Gap of a valence-bond solid of spins 2 and 1

An infinite chain repeats the sites A, B, C, of spins 2, 1, 2. H = Σhᵢ has P(3) on AB, P(3) on BC and P(2) + (1/2)P(3) + (1/3)P(4) on CA, where P(J) projects two neighbours on total spin J. Bound the bulk gap Δ.

All bounds are rounded outwards (lower ones down, upper ones up). The percentage width comes from the printed bounds, as does the percentage after “at least”, which is rounded down.

The ground state Ω has n = 1, 1, 3 spin-½ singlets on AB, BC, CA, which caps J at 2, 2, 1, and is unique by the AKLT argument. With x = Sᵢ·Sᵢ₊₁:
AB, BC: J = 1, 2, 3 has x = −3, −1, 2, so h = (x + 3)(x + 1)/15
CA: J = 0, 1, 2, 3, 4 has x = −6, −5, −3, 0, 4, so h = (x + 6)(x + 5)(101x² − 453x + 252)/15120

Upper bounds. The single mode ΣuᵢSᵢᶻΩ is orthogonal to Ω. Sᵢᶻ raises a bond's total spin J by at most 1, so the bond costs K|uᵢ − uᵢ₊₁|², with K the product of the top J's probability, the mean squared matrix element and the first penalty. Correlations are ⟨SᵢᶻSⱼᶻ⟩ = (Sᵢ+1)(Sⱼ+1)/3 times −n/(n+2) for each bond between.
bond | J: probability | squared element | K | −n/(n+2)
AB | 1: 1/2, 2: 1/2 | 2 → 3: 14/45 | 7/45 | −1/3
BC | 1: 1/2, 2: 1/2 | 2 → 3: 14/45 | 7/45 | −1/3
CA | 0: 2/5, 1: 3/5 | 1 → 2: 7/6 | 7/10 | −3/5
For uᵢ = (−1)ⁱ a cell has energy 182/45 and squared norm 104/7, so Δ ≤ 49/180. Multiplying uᵢ by 1, 3, 1 on A, B, C changes these to 70/9 and 216/7, so Δ ≤ 245/972. Optimizing a plane wave that alters Ω's matrix-product tensors on 1, 2, 3, 4 sites (12, 42, 210, 678 parameters, 2 s) gives Δ ≤ 0.252, 0.2244, 0.2223, 0.2220 at a phase per cell of π. On 3 sites, waves with Sᶻ = 0, 1, 2 give 0.2223, 0.2223, 0.361.

On three sites the penalized spins of the two bonds overlap by 6j symbols. The lowest sectors of h₁ + h₂ with several states in which both bonds can be penalized:
sites | total spin | bond spins | overlaps | least nonzero level
ABC | 1 | 3 × 3 | [[1/15]] | 14/15
ABC | 2 | 3 × 3 | [[1/5]] | 4/5
ABC | 3 | 3 × 3 | [[2/5]] | 3/5
ABC | 4 | 3 × 3 | [[2/3]] | 1/3
BCA | 1 | 3 × 2 | [[1/√15]] | 15E² − 30E + 14 = 0, E = (15 − √15)/15
BCA | 2 | 3 × 2,3 | [[√10/5,1/5]] | 50E³ − 125E² + 79E − 14 = 0, E = 0.3121
BCA | 3 | 3 × 2,3,4 | [[2√210/35,√30/10,1/√70]] | 420E³ − 1190E² + 837E − 163 = 0, E = 0.3370
BCA | 4 | 3 × 3,4 | [[√30/6,√6/6]] | 36E² − 66E + 19 = 0, E = (11 − 3√5)/12
CAB has the same least levels as BCA.
Over all sectors, listed or not, the nonzero levels are at least 1/3 on ABC; 0.312 on BCA and CAB. As H² ≥ Σ(hᵢ + hᵢ₊₁)² − Σhᵢ², and h² is at most its largest weight times h, H² ≥ γH holds with γ, set by CA, equal to 0.312 + 0.312 − 1, which is not positive.

Lower bounds. Let εₘ be the least nonzero level of m consecutive terms with open ends. Terms more than 1 apart commute, so their products are ≥ 0, and ‖h‖ ≤ 1. Squaring the block and adding its translates, as Knabe did, then gives Δ ≥ (mεₘ − 1)/(m − 1). Gosset and Mozgunov's weights j(m + 1 − j) on the terms give (28/27)(ε₆ − 3/28) at m = 6. More flexibly, a semidefinite program makes Σᵢⱼhᵢhⱼ/(m − |i − j|) − γΣhᵢ/m + Y⊗1 − 1⊗Y ≥ 0 on the block, where Y acts on the excited states of m − 1 terms, within each total spin. Over all translates Y cancels and only distant products are missing, so H² ≥ γH and Δ ≥ γ.
m | largest matrix | εₘ ≥ | its total spin and sites | Knabe | Gosset–Mozgunov | unknowns in Y | γ | seconds
2 | 3 | 0.3120 | 2, BCA | none | none | 5 | fails (≈ −0.32) | 0.03
3 | 12 | 0.2736 | 1, BCAB | none | none | 51 | 0.141 | 0.2
4 | 48 | 0.2617 | 3, ABCAB | 0.0156 | 0.0734 | 651 | 0.2164 | 0.8
5 | 135 | 0.2611 | 2, BCABCA | 0.0763 | 0.129 | 8510 | 0.2206 | 114
6 | 564 | 0.2437 | 2, BCABCAB | 0.0924 | 0.141 | – | not run | 2

What mattered at m = 4. Each version of that inequality is limited by a worst block state (uncertified), whose products at distance 0, 1, … add up to about the best γ, in units of its energy. With Y = 0 it has 16, 34, 34, 16% of its energy on successive terms (averaged over degenerate states), whereas Y forces equal shares, on average over where the block starts.
version | % of its energy in the leading parts of h | products by distance | γ
Y = 0 | CA(2): 36, AB(3): 30, BC(3): 30, CA(3): 4 | 0.9819, −1.0155, 0.0983, 0.0012 | 0.0658
no products beyond distance 1 | AB(3): 34, BC(3): 34, CA(2): 29, CA(3): 3, the rest: <1 | 0.986, −0.992 | none
full | CA(2): 36, AB(3): 31, BC(3): 31, CA(3): 2 | 0.992, −0.877, 0.098, 0.004 | 0.2164

So 0.2206 ≤ Δ ≤ 0.2220, a width of 0.63% of the upper bound. The bound from the best explicit u above is too high by at least 13%.